A donor and its image at an impenetrable interface

Let r₁ and r₂ be the distances from z = −1 and z = 1 on the axis. An electron is kept to z > 0, with ψ = 0 on the boundary and H = −½∇² − 0.8/r₁ − 1/r₂ (its own image is neglected), in effective atomic units. Enclose E, the lowest level with L_z = 2, in the 3D continuum.

Bounds are rounded outwards (lower ones down, upper ones up), as are the least and greatest ratios before they are added. Gaps come from the printed numbers.

Removing the wall and merging the charges gives E ≥ −9/50. Dropping the image and moving the wall up to the nucleus instead gives E ≤ −1/32.

With ξ, η = (r₁ ± r₂)/2 and ψ = (x + iy)² f(ξ)g(η), 2r₁r₂(H − ε)ψ/ψ = α(ξ) + β(η), where
  αf = (1 − ξ²)f″ − 6ξf′ − (2εξ² + 3.6ξ)f,
  βg = (η² − 1)g″ + 6ηg′ + (2εη² − 0.4η)g.
For positive f and g that vanish at the wall, min α + min β ≥ 0 proves E ≥ ε, and max α + max β ≤ 0 proves E ≤ ε, since (H − ε)ψ/ψ then has one sign (Barta). Write ε = −p²/2. Put t = (ξ − 1)/(ξ + 1) in f and η = 1 − t in g, with derivatives in t from now on. The form f = e^(−pξ)(ξ + 1)^σ u(t), with σ = 1.8/p − 3, keeps α bounded. When a quotient's numerator and denominator are expanded in t^j(1 − t)^(n − j), it is a weighted mean of the ratios of their coefficients.

At p = 0.456:
  361αu = −(361t − 722t² + 361t³)u″ − (1083 − 696.464t − 1045t²)u′ − (1262.839104 + 1008t)u,
  u = 3 + 2t,
  α = (−5954.517312 − 4156.750208t + 74t²)/[361(3 + 2t)],
  with ratios −5954.517312/1083 ≈ −5.498, −16065.784832/2888 ≈ −5.563, −10037.26752/1805 ≈ −5.561.
  βg = −(2t − t²)g″ − (6 − 6t)g′ − (0.607936 − 0.815872t + 0.207936t²)g, and a finite β needs g″(1) = 0,
  g = (1 − t)(22 − 2t + t²) = 22 − 24t + 3t² − t³,
  β = (130.625408 − 28.834944t + 17.185728t² + 1.231744t³ − 0.207936t⁴)/(22 − 2t + t²),
  with ratios 130.625408/22 ≈ 5.938, 493.666688/86 ≈ 5.740, 714.433344/127 ≈ 5.625, 471.6/84 ≈ 5.614, 120/21 ≈ 5.714.
Since −5.57 + 5.61 > 0, E ≥ −0.10397.

At p = 0.451:
  203401αu = −(203401t − 406802t² + 203401t³)u″ − (610203 − 370543.404t − 606595t²)u′ − (745259.527199 + 603003t)u,
  u = 4 + 3t,
  α = (−4811647.108796 − 3536160.369597t + 10776t²)/[203401(4 + 3t)],
  with ratios −4811647.108796/813604 ≈ −5.914, −13159454.587189/2237411 ≈ −5.882, −8337031.478393/1423807 ≈ −5.855.
  βg = −(2t − t²)g″ − (6 − 6t)g′ − (0.603401 − 0.806802t + 0.203401t²)g,
  g = (1 − t)(28 − 2t + t²) = 28 − 30t + 3t² − t³,
  β = (163.104772 − 24.202742t + 16.087767t² + 1.213604t³ − 0.203401t⁴)/(28 − 2t + t²),
  with ratios 163.104772/28 ≈ 5.825, 628.216346/110 ≈ 5.711, 922.108173/163 ≈ 5.657, 613.2/108 ≈ 5.678, 156/27 ≈ 5.778.
Since −5.85 + 5.83 < 0, E ≤ −0.10170.

Polynomials fitted to flatten α and β do better, and are checked exactly. Numerical solutions guide the fits and each ε. The ranges are taken at ε ≈ E, and gaps are relative to the free level's binding 1/18 for charge 1.
degree | range of α | range of β | lower | upper | relative gap | seconds
2 | 2.7e-4 | 0.61 | −0.1057 | −0.1006 | 0.092 | 0.07
3 | 1.9e-7 | 0.10 | −0.10292 | −0.10212 | 0.014 | 0.08
4 | 4.9e-9 | 0.030 | −0.10293 | −0.10270 | 0.0041 | 0.09
6 | 2.8e-11 | 0.0016 | −0.102832 | −0.102819 | 2.3e-4 | 0.1
8 | 4.4e-13 | 7.7e-5 | −0.10282562 | −0.10282502 | 1.1e-5 | 0.1
11 | 1.5e-14 | 7.2e-7 | −0.1028253282 | −0.1028253228 | 9.7e-8 | 0.2
α and β approach the separation constants −5.712 and 5.712 (uncertified).

Varying the nucleus's z:
nucleus's z | lower | upper
0.7 | −0.102362 | −0.102361
0.9 | −0.102673 | −0.102672
1 | −0.102826 | −0.102825
1.4 | −0.103402 | −0.103401